Moment hierarchy for the spin-5/2 Heisenberg model on a modulated ruby lattice, J = (−0.5, 1, 1, −0.3)

Spins 5/2 sit on an infinite ruby lattice with a periodic pattern of couplings. Its 2D cell has six sites (A1 to A3, B1 to B3), and B2(0,−1) is B2 shifted by (0,−1) cells. Each cell's twelve bonds form four symmetry classes:
class 1, J₁ = −0.5: A1–A2, A1–A3, A2–A3 (making triangles)
class 2, J₂ = 1: A1–B1, A2–B2(0,−1), A3–B3(−1,0) (making dimers)
class 3, J₃ = 1: B1–B2, B1–B3, B2–B3 (making triangles)
class 4, J₄ = −0.3: A1–B3(0,−1), A2–B1(−1,0), A3–B2 (making dimers)
H = Σ J Sᵢ·Sⱼ counts each bond once, with ħ = 1. Bound the ground-state energy per site, e.

Bounds and proved ranges are rounded outwards (lower ends down, upper ends up). Gaps and percentages come from the printed numbers.

Let c₁, c₂, c₃, c₄ be the means of ⟨S·S⟩ over each class. Then e = −0.25 c₁ + 0.5 c₂ + 0.5 c₃ − 0.15 c₄. Adding angular momenta shows −c₁ ≥ −25/4 on a bond, c₂ ≥ −35/4 on a bond, −c₄ ≥ −25/4 on a bond and 3c₃ ≥ −51/4 on a triangle (B1, B2, B3). Multiplying by 0.25, 0.5, 0.15 and 1/6 and summing gives e ≥ −9.0000.

Any state bounds e from above. These repeat a unit along the given cell vectors, perhaps with commuting or disjoint gates on top, so that interval arithmetic can evaluate them on the infinite lattice.
optimized unit | repeated by | e ≤
18 unentangled spins | (1,1) (1,−2) | −6.8093
18 spins with 36 commuting gates exp(−iθSᶻSᶻ), one a bond, in local axes | (1,1) (1,−2) | −7.2560
three 6-site clusters | (1,1) (1,−2) | −7.3373
three 6-site clusters joined by six 2-site gates | (1,1) (1,−2) | −7.3395

The matrix ⟨P†Q⟩ over any list of operators is positive semidefinite in every state. A ground state averaged over symmetries keeps its energy, so entries can be equated under translations and 3 point operations, and many vanish or coincide by spin symmetries and time reversal. Optimizing over the remaining entries, or moments, is a semidefinite program, whose dual certificate is verified in interval arithmetic. Lists are centred on A1 and B1, with 1 included, and reach is the sum of an operator's sites' distances from the centre, in bonds. For example, with A1, A2, B1 as sites 0 to 2, the matrix's real part, summed over components, includes
P \ Q | S₀ | S₁ | S₂ | iS₀×S₁ | iS₀×S₂
S₀ | 35/4 | c₁ | c₂ | −c₁ | −c₂
S₁ | c₁ | 35/4 | ⟨S₁·S₂⟩ | c₁ | 0
S₂ | c₂ | ⟨S₁·S₂⟩ | 35/4 | 0 | c₂
iS₀×S₁ | −c₁ | c₁ | 0 | 1225/16 − c₁ − ⟨(S₀·S₁)²⟩ | (35/4)⟨S₁·S₂⟩ − Re⟨(S₀·S₁)(S₀·S₂)⟩
iS₀×S₂ | −c₂ | 0 | c₂ | (35/4)⟨S₁·S₂⟩ − Re⟨(S₀·S₁)(S₀·S₂)⟩ | 1225/16 − c₂ − ⟨(S₀·S₂)²⟩

rung | operators added (how many at each centre) | moments | e ≥ | relative gap to −7.3395 | uncertified c₁, c₂, c₃, c₄ | seconds
1 | Sᵢ to reach 1 (5+5) | 12 | −9.6902 | 32% | 8.29, −8.64, −4.38, 7.40 | <0.1
2 | Sᵢ to reach 3 (25+25) | 84 | −9.5331 | 30% | 8.75, −8.54, −4.38, 5.94 | <0.1
3 | Sᵢ·Sⱼ on bonds to reach 4 (18+18) | 191 | −9.5331 | 30% | 8.75, −8.54, −4.38, 5.94 | <0.1
4 | Sᵢ×Sⱼ on bonds to reach 4 (18+18) | 370 | −7.6075 | 3.7% | 5.91, −7.39, −3.69, 3.95 | <0.1
5 | rank-2 SᵢSⱼ on bonds to reach 4 (18+18) | 370 | −7.6075 | 3.7% | 5.91, −7.39, −3.69, 3.95 | 0.1
6 | products of spins two steps apart to reach 2 (39+39) | 1026 | −7.5555 | 2.9% | 5.88, −7.34, −3.68, 3.84 | 0.4
7 | three-spin products to reach 2 (24+24) | 1278 | −7.5185 | 2.4% | 5.87, −7.35, −3.59, 3.88 | 0.7
8 | Sᵢ to reach 4 (41+41); Sᵢ·Sⱼ on bonds to reach 6 (38+38); Sᵢ×Sⱼ on bonds to reach 6 (38+38); rank-2 SᵢSⱼ on bonds to reach 6 (38+38); products of spins two steps apart to reach 3 (57+57); three-spin products to reach 3 (64+64) | 4482 | −7.4789 | 1.9% | 5.87, −7.29, −3.58, 3.85 | 20
Rank 2 is the symmetric traceless part of the tensor product, and pairs two steps apart get all three products. Three-spin products live on connected triples, as Sᵢ(Sⱼ·Sₖ) and Sᵢ·(Sⱼ×Sₖ). The levels of a bond require −c₁ ≥ −6.25, but rungs 1, 2 and 3 have −8.29, −8.75 and −8.75. Rung 4 has −5.91.

Starting from rung 7's −7.5185, each group of operators is either dropped or extended by one shell, and the extensions' gains were used to choose rung 8:
operators | e ≥ if dropped | next reach (how many) | moments | e ≥ if extended
Sᵢ | −7.6451 | 4 (41+41) | 1854 | −7.5062
Sᵢ·Sⱼ on bonds | −7.5456 | 5 (34+34) | 1575 | −7.5165
Sᵢ×Sⱼ on bonds | −7.6395 | 5 (34+34) | 1872 | −7.5018
rank-2 SᵢSⱼ on bonds | −7.5185 | 5 (34+34) | 2169 | −7.5185
products of spins two steps apart | −7.5572 | 3 (57+57) | 1452 | −7.5134
three-spin products | −7.5555 | 3 (64+64) | 2430 | −7.5017
Dropping Sᵢ costs most, 0.1266 or 71% of that rung's gap.

Rung 8 raises the −9.0000 worked out above to −7.4789, with a separate certificate that isn't printed. So −7.4789 ≤ e ≤ −7.3395, which is 0.5302 to 0.6696 below the unentangled state's −6.8093. Minimizing and maximizing a mean under rung 7 and e ≤ −7.3395 bounds it too.
symmetry-averaged mean | rung 8, uncertified | best trial state | proved range
c₁ | 5.873 | 5.794 | 4.725 to 6.245
c₂ | −7.287 | −7.104 | −7.979 to −6.348
c₃ | −3.580 | −3.570 | not run
c₄ | 3.849 | 3.692 | 2.255 to 5.125
S·S on A1–B2 (2 steps) | 3.952 | not run | 2.320 to 5.206
S·S on A1–B2(0,−1) (2 steps) | −5.800 | not run | −6.930 to −3.856
S·S on A1–B2(−1,0) (3 steps) | 1.840 | not run | −1.187 to 3.858
S·S on A1–B2(1,−1) (3 steps) | 1.915 | not run | not run
S·S on A1–B1(1,−1) (4 steps) | 3.592 | not run | not run

At other values of the spin S, rung 7 and a state with commuting gates, its repeating unit and angles chosen afresh for each row, give these bounds, beside the rung's uncertified means, all divided by S²:
S | e/S² ≥ | e/S² ≤ | relative gap | c₁ | c₂ | c₃ | c₄ | S·S on A1–B2
1/2 | −1.7841 | −1.5594 | 14% | 0.58 | −2.46 | −0.70 | 0.39 | 0.51
1 | −1.4013 | −1.2806 | 9.4% | 0.81 | −1.56 | −0.67 | 0.54 | 0.58
3/2 | −1.2873 | −1.2121 | 6.2% | 0.89 | −1.33 | −0.62 | 0.58 | 0.61
2 | −1.2339 | −1.1797 | 4.6% | 0.92 | −1.23 | −0.59 | 0.61 | 0.63
3 | −1.1829 | −1.1485 | 3.0% | 0.95 | −1.14 | −0.56 | 0.63 | 0.64